Squares of spin sums for a Heisenberg magnet on a graph of six sites and eight bonds

Site i has spin sᵢ and spin vector Sᵢ (ħ = 1). Enclose the lowest eigenvalue E₀ of
  (a) H = S₁·S₂ + S₁·S₃ + 3S₁·S₄ + S₂·S₅ + 3S₃·S₅ + S₄·S₅ + S₄·S₆ + S₅·S₆, with all spins 2
  (b) H = S₁·S₂ + S₁·S₃ + S₁·S₄ + S₂·S₅ + S₃·S₅ + S₄·S₅ + S₄·S₆ + S₅·S₆, with spin 5/2 on sites 1, 2, 3, 4 and 5; 2 on site 6
  (c) H = 5S₁·S₂ + 5S₁·S₃ + S₁·S₄ + 2S₂·S₅ + 2S₃·S₅ + S₄·S₅ + 2S₄·S₆ + 2S₅·S₆, with spin 2 on sites 1, 2, 3 and 6; 5/2 on sites 4 and 5

Bounds are rounded outwards (lower ones down, upper ones up). Percentages come from the rounded numbers as printed, and those for product states are rounded up.

(a) Each Sᵢ² is a number, so any diagonal may be added to the matrix of couplings. The diagonal (5, 2, 4, 4, 5, 1) makes it positive semidefinite:
  2H + 5S₁² + 2S₂² + 4S₃² + 4S₄² + 5S₅² + S₆² = (S₄ + S₅ + S₆)² + 3(S₁ + S₄)² + (1/2)(2S₁ + S₂ + S₃)² + (1/6)(3S₂ − S₃ + 2S₅)² + (10/3)(S₃ + S₅)².
So E₀ ≥ −[5·6 + 2·6 + 4·6 + 4·6 + 5·6 + 6]/2 = −63. Not every square can vanish:
  (2S₁ + S₂ + S₃)² ≥ 4. With A = S₁ and B = S₂ + S₃ it equals 2(A + B)² + 2A² − B², which is least when A + B, A and B have the spins 1, 2 and 3.
This adds [(1/2)·4]/2, and E₀ ≥ −62.

For an upper bound, take coherent spins in a plane, with sites 1 to 6 at 0°, 180°, 150°, 180°, 330°, 90°. Each bond gives its coupling times sᵢsⱼ times a cosine. Leaving out any zeros, ⟨H⟩ = 4·(−1) + 4·(−√3/2) + 12·(−1) + 4·(−√3/2) + 12·(−1) + 4·(−√3/2) + 4·(−1/2) = −30 − 6√3 ≤ −40.3923. For classical vectors of lengths sᵢ the same identity gives H ≥ −42, so no product state is more than 4.0% deeper.

To do better, take the state with
  S₁ + S₅ + S₆ (spin 6) and S₂ + S₃ + S₄ (spin 6) coupled to spin 0, with scalar product −42
In a group of sites at its largest spin p, Sᵢ acts as sᵢ/p times the group's spin, and an inner bond gives sᵢsⱼ. This gives ⟨H⟩ = −14/3 − 14/3 + 3·(−14/3) − 14/3 + 3·(−14/3) − 14/3 − 14/3 + 4 = −142/3 ≤ −47.3333.

Hence −62 ≤ E₀ ≤ −47.3333, a gap of 31% of the trial energy's depth below the spectrum's mean (at 0). Numerically (uncertified) E₀ ≈ −49.5276, so the lower bound has 85% of the slack.

(b) The diagonal (3, 2, 2, 2, 3, 1) makes the couplings positive semidefinite:
  2H + 3S₁² + 2S₂² + 2S₃² + 2S₄² + 3S₅² + S₆² = (S₄ + S₅ + S₆)² + (S₁ + S₄)² + (1/2)(2S₁ + S₂ + S₃)² + (1/2)(S₂ + S₃ + 2S₅)² + (S₂ − S₃)².
So E₀ ≥ −[3·(35/4) + 2·(35/4) + 2·(35/4) + 2·(35/4) + 3·(35/4) + 6]/2 = −111/2 = −55.5. Also
  (2S₁ + S₂ + S₃)² ≥ 5. With A = S₁ and B = S₂ + S₃ it equals 2(A + B)² + 2A² − B², which is least when the spins are 3/2, 5/2 and 4.
  (S₂ + S₃ + 2S₅)² ≥ 5. With A = S₂ + S₃ and B = S₅ it equals 2(A + B)² − A² + 2B², which is least when the spins are 3/2, 4 and 5/2.
  (S₂ − S₃)² ≥ 5. With A = S₂ and B = S₃ it equals −(A + B)² + 2A² + 2B², which is least when the spins are 5, 5/2 and 5/2.
This adds [(1/2)·5 + (1/2)·5 + 5]/2, and E₀ ≥ −101/2 = −50.5.

For an upper bound, take coherent spins in a plane, with sites 1 to 6 at 0°, 180°, 180°, 210°, 0°, 90°. Then ⟨H⟩ = (25/4)·(−1) + (25/4)·(−1) + (25/4)·(−√3/2) + (25/4)·(−1) + (25/4)·(−1) + (25/4)·(−√3/2) + 5·(−1/2) = −55/2 − 25√3/4 ≤ −38.3253. For classical vectors the same identity gives H ≥ −79/2, so no product state is more than 3.1% deeper.

To do better, take the state with
  S₂ + S₃ + S₄ (spin 15/2) and S₁ + S₅ + S₆ (spin 7) coupled to spin 1/2 up, with scalar product −119/2 and ⟨S₁ᶻ⟩ = ⟨S₅ᶻ⟩ = −5/6, ⟨S₂ᶻ⟩ = ⟨S₃ᶻ⟩ = ⟨S₄ᶻ⟩ = 17/18, ⟨S₆ᶻ⟩ = −2/3
The moments follow from a rule: if spins p and q are coupled to total spin S with Sᶻ = S, the first has the mean z component [S(S+1) + p(p+1) − q(q+1)]/(2S + 2). This gives ⟨H⟩ = −85/12 − 85/12 − 85/12 − 85/12 − 85/12 − 85/12 − 17/3 + 5 = −259/6 ≤ −43.1666.

Hence −50.5 ≤ E₀ ≤ −43.1666, a gap of 17% of the trial energy's depth below the spectrum's mean (at 0). Numerically E₀ ≈ −44.5604, so the lower bound has 81% of the slack.

(c) The diagonal (11, 7, 7, 2, 5, 5/2) makes the couplings positive semidefinite:
  2H + 11S₁² + 7S₂² + 7S₃² + 2S₄² + 5S₅² + (5/2)S₆² = (1/10)(4S₄ + 4S₅ + 5S₆)² + (1/10)(5S₁ + 2S₄ − 3S₅)² + (1/7)(5S₁ + 7S₂ + 2S₅)² + (1/7)(5S₁ + 7S₃ + 2S₅)² + (19/14)(S₁ − S₅)².
So E₀ ≥ −[11·6 + 7·6 + 7·6 + 2·(35/4) + 5·(35/4) + (5/2)·6]/2 = −905/8 = −113.125. Also
  (4S₄ + 4S₅ + 5S₆)² ≥ 6. With A = S₄ + S₅ and B = S₆ it equals 20(A + B)² − 4A² + 5B², which is least when the spins are 0, 2 and 2.
  (S₁ − S₅)² ≥ 19/4. With A = S₁ and B = S₅ it equals −(A + B)² + 2A² + 2B², which is least when the spins are 9/2, 2 and 5/2.
This adds [(1/10)·6 + (19/14)·(19/4)]/2, and E₀ ≥ −109.6018.

For an upper bound, take coherent spins in a plane, with sites 1 to 6 at 0°, 180°, 180°, 120°, 0°, 240°. Then ⟨H⟩ = 20·(−1) + 20·(−1) + 5·(−1/2) + 10·(−1) + 10·(−1) + (25/4)·(−1/2) + 10·(−1/2) + 10·(−1/2) = −605/8 = −75.625. For classical vectors the same identity gives H ≥ −615/8, so no product state is more than 1.7% deeper.

To do better, take the state with
  S₂ + S₃ (spin 4) and S₁ + S₅ (spin 9/2) coupled to spin 1/2 down, with scalar product −22 and ⟨S₁ᶻ⟩ = −22/27, ⟨S₂ᶻ⟩ = ⟨S₃ᶻ⟩ = 2/3, ⟨S₅ᶻ⟩ = −55/54
  S₆ and S₄ coupled to spin 1/2 up, with scalar product −7 and ⟨S₄ᶻ⟩ = 7/6, ⟨S₆ᶻ⟩ = −2/3
A bond between separate factors of the state gives ⟨Sᵢᶻ⟩⟨Sⱼᶻ⟩. This gives ⟨H⟩ = 5·(−44/9) + 5·(−44/9) + (−22/27)·(7/6) + 2·(−55/9) + 2·(−55/9) + (7/6)·(−55/54) + 2·(−7) + 2·(−55/54)·(−2/3) ≤ −88.1141.

Hence −109.6018 ≤ E₀ ≤ −88.1141, a gap of 24% of the trial energy's depth below the spectrum's mean (at 0). Numerically E₀ ≈ −91.8967, so the lower bound has 82% of the slack.